Vibrational levels v = 0 to 7 of ¹¹B¹²³Sb

The ³Π state of ¹¹B¹²³Sb, not rotating and with electron spin ignored, is modelled in cm⁻¹ on the whole line by

H = −4.271 d²/dx² + V, V = 25770y² + 800y³ − 200y⁴ − 500y⁵, y = 1 − e⁻ˣ < 1.

Here x = 1.6(r − 2.066) for a bond length r in Å, and the reduced mass 10.104 u gives the kinetic coefficient K = 4.271. V was fitted to B3LYP/def2-TZVPP energies from 1.82 to 2.48 Å (rms error 2 cm⁻¹ about its unrounded minimum) and made to keep a single well outside that range; the rounded numbers define H.

Enclose the eigenvalues E₀ < … < E₇. Could a single Morse curve have these 8 levels? All claims are about this model, not about experiment.

Bounds, including derived ones and any figure marked "at least", are rounded outwards (lower ones down, upper ones up). Unless stated otherwise, widths and differences come from the printed numbers.

A lower bound on E₇ from a trial function needs one on E₈ first. The Morse curve M = 25480(y + 0.004)² − 24 lies under V, since V − M ≈ 23.59 − 203.8y + 290y² + 800y³ − 200y⁴ − 500y⁵ is never negative for y ≤ 1 (Sturm's theorem). Its levels, 662.412(v + ½) − 4.271(v + ½)² − 24, are lower bounds by the min–max principle: E₀ ≥ 306.1, E₁ ≥ 960.0, E₂ ≥ 1605.3, E₃ ≥ 2242.1, E₄ ≥ 2870.3, E₅ ≥ 3490.0, E₆ ≥ 4101.2, E₇ ≥ 4703.8 and E₈ ≥ 5297.9.

As trial functions take φ_v = exp(−(77.32 − v)x − 77.7e⁻ˣ) L_v^(154.64 − 2v)(155.4e⁻ˣ), with L a Laguerre polynomial. They are the eigenfunctions of a Morse curve close to 25785(y + 0.00154)², and their mean energies ε and variances σ² are rational. Kato's inequalities, ε − σ²/(β − ε) ≤ E_v ≤ ε + σ²/(ε − α) for E_(v−1) ≤ α < ε < β ≤ E_(v+1), pass each level's best bound so far to its neighbour. Going down, the first step is 4742.9714 − 133.60/(5297.9 − 4742.9714) for E₇. Going up from E₀ ≤ 330.739, the first step is 985.9581 + 61.89/655.2191 for E₁.

v | ε | σ² | lower | upper
0 | 330.7380 | 27.63 | 330.695 | 330.739
1 | 985.9581 | 61.89 | 985.862 | 986.053
2 | 1632.9081 | 64.92 | 1632.806 | 1633.009
3 | 2271.5691 | 54.94 | 2271.481 | 2271.656
4 | 2901.9232 | 46.59 | 2901.848 | 2901.998
5 | 3523.9527 | 51.44 | 3523.868 | 3524.036
6 | 4137.6409 | 78.303 | 4137.511 | 4137.769
7 | 4742.9714 | 133.60 | 4742.730 | 4743.193

Lehmann's method uses all functions at once: if (H − λ)(H − 5297.9) is negative on a j-dimensional space, at least j levels lie between λ and 5297.9, and as at most 8 lie below that, E_(8−j) > λ. Take exp(−(70.32 + k)x − 77.7e⁻ˣ) for k = 0, …, N − 1, which span φ₀ to φ₇ at N = 8. With Ritz values from above, the widths for some of the levels, in parts per million of the fundamental (655.3 cm⁻¹), are as follows. The first row is the table above, and the others are taken before rounding. Only the first row's time includes optimizing the exponents.

functions | E₀ | E₁ | E₃ | E₅ | E₆ | E₇ | time
one each | 67 | 290 | 270 | 260 | 390 | 710 | 700 ms
N = 8 | <0.001 | <0.001 | 0.66 | 34 | 76 | 290 | 7 ms
N = 12 | <0.001 | <0.001 | <0.001 | <0.001 | 0.0018 | 0.0057 | 20 ms
N = 16 | <0.001 | <0.001 | <0.001 | <0.001 | <0.001 | <0.001 | 20 ms

For v = 2, 3 and 4, ε is provably below E_v (by up to 0.010), so the mean alone would have been a false upper bound. The best of these enclosures for ¹¹B¹²³Sb, rounded outwards, are:

v | E_v | E_v − 2E_(v−1) + E_(v−2)
0 | [330.69704, 330.69705] | –
1 | [985.94796, 985.94797] | –
2 | [1632.91420, 1632.91421] | [−8.28470, −8.28466]
3 | [2271.57923, 2271.57924] | [−8.30123, −8.30119]
4 | [2901.92695, 2901.92696] | [−8.31733, −8.31729]
5 | [3523.94166, 3523.94167] | [−8.33303, −8.33299]
6 | [4137.60807, 4137.60808] | [−8.34832, −8.34828]
7 | [4742.91131, 4742.91132] | [−8.36319, −8.36315]

A Morse spectrum has equal second differences, so these levels are not one. Extrapolating it from the lowest three gives 21E₂ − 35E₁ + 15E₀ for v = 7. That lies in [4743.47485, 4743.47556], and is too high by at least 0.56 cm⁻¹.

Gaps and ratios use the printed bounds unless stated. Intermediate decimals and uncertified values are each rounded from full precision.